A strict-correlation bound on the ground state of three electrons hopping on 10 sites of a square lattice

A finite lattice model has three spin-½ electrons, at most two per site. The sites are A (1,0), B (0,1), C (1,1), D (2,1), E (0,2), F (1,2), G (2,2), H (0,3), J (1,3), K (2,3):

    A
  B C D
  E F G
  H J K

The Coulomb pair energy 120/r is rounded to w = 120, 85, 60, 54, 42, 40, 38 at squared distances r² = 1, 2, 4, 5, 8, 9, 10. A pair on one site has w = 180. With n_i counting the particles on site i, the Hamiltonian is Ĥ = T + W, where W is the total repulsion and T hops with amplitude −t = −20 along the bonds AC, BC, BE, CD, CF, DG, EF, EH, FG, FJ, GK, HJ, JK. E₀ is its lowest eigenvalue.

Bounds are rounded outwards (lower ones down, upper ones up). Gaps come from the printed numbers.

The pair energies are
    A   B   C   D   E   F   G   H   J   K
A 180  85 120  85  54  60  54  38  40  38
B     180 120  60 120  85  54  60  54  42
C         180 120  85 120  85  54  60  54
D             180  54  85 120  42  54  60
E                 180 120  60 120  85  54
F                     180 120  85 120  85
G                         180  54  85 120
H                             180 120  60
J                                 180 120
K                                     180

Upper bounds. Without hopping, the best configuration (list of occupied sites) is AHK, with repulsion 38 + 38 + 60 = 136, so E₀ ≤ 136. A trial vector from diagonalizing 450 states of least |S_z| gives E₀ ≤ 70.82, with ⟨n⟩ = A 0.70, B 0.10, C 0.22, D 0.10, E 0.29, F 0.12, G 0.29, H 0.48, J 0.22, K 0.48. Gaps are relative to the 65.18 that hopping gains.

Lower bounds. For any potential u, Ĥ = (T + Σ u_i n_i) + (W − Σ u_i n_i). The first part describes free fermions, and is at least the sum of its lowest filled levels, which are rounded down here. The second is classical, and is at least its minimum over the 210 configurations.
1. Take u = 0. The filled levels sum to −2·57.56 − 31.80 = −146.92. The classical minimum is 136, at AHK. So E₀ ≥ −10.92 (gap 125%).
2. Take the mean field of the trial occupations, Σ_{j≠i} w_ij ⟨n_j⟩ + 90⟨n_i⟩, rounded and shifted: u = (0, 32, 67, 32, 44, 84, 44, 18, 61, 18). The filled levels sum to −2·13.36 − 5.20 = −31.92. The classical minimum is 168 − 125 = 43, at BDJ. So E₀ ≥ 11.08 (gap 92%).
3. Maximize over u, which is Kohn–Sham theory with the strictly correlated functional, and round: u = (0, 9, 44, 9, 27, 64, 27, 5, 35, 5). The filled levels sum to −2·30.26 − 14.09 = −74.61. The classical minimum is 168 − 54 = 114, at AEG (tied with AEK, AFH, AFK, AGH and CHK). So E₀ ≥ 39.39 (gap 48%).

Before u is rounded, mixtures of the free ground states and of the classical minima share one density, A 0.38, B 0.29, C 0.33, D 0.29, E 0.23, F 0.15, G 0.23, H 0.41, J 0.29, K 0.41 (uncertified; rounding makes them total 3.01). The determinant of the filled levels is itself a trial state, with energy at most 101.5. The gap of 31.43 has two sources: the trial vector lies 15.32 above step 3's sum of levels and 16.11 above its classical minimum. Eight of the vector's likeliest configurations are
configuration | repulsion W | Σu | W − Σu above its minimum | probability
AHK | 38 + 38 + 60 = 136 | 10 | 12 | 0.132
AEK | 54 + 38 + 54 = 146 | 32 | 0 | 0.108
AGH | 54 + 38 + 54 = 146 | 32 | 0 | 0.108
CHK | 54 + 54 + 60 = 168 | 54 | 0 | 0.056
AEG | 54 + 54 + 60 = 168 | 54 | 0 | 0.051
CEK | 85 + 54 + 54 = 193 | 76 | 3 | 0.031
CGH | 85 + 54 + 54 = 193 | 76 | 3 | 0.031
AEJ | 54 + 40 + 85 = 179 | 62 | 3 | 0.031

Changing the hopping, with u optimized anew and each gap relative to that hopping's gain:
t | E₀ ≥, with u = 0 | E₀ ≥, best u | E₀ ≤ | gap
2 | 121.3 | 134.39 | 134.98 | 58%
8 | 77.2 | 111.57 | 122.33 | 79%
20 | −11.0 | 39.39 | 70.82 | 48%
80 | −451.7 | −381.35 | −333.84 | 10%
200 | −1333.1 | −1255.37 | −1206.94 | 3.6%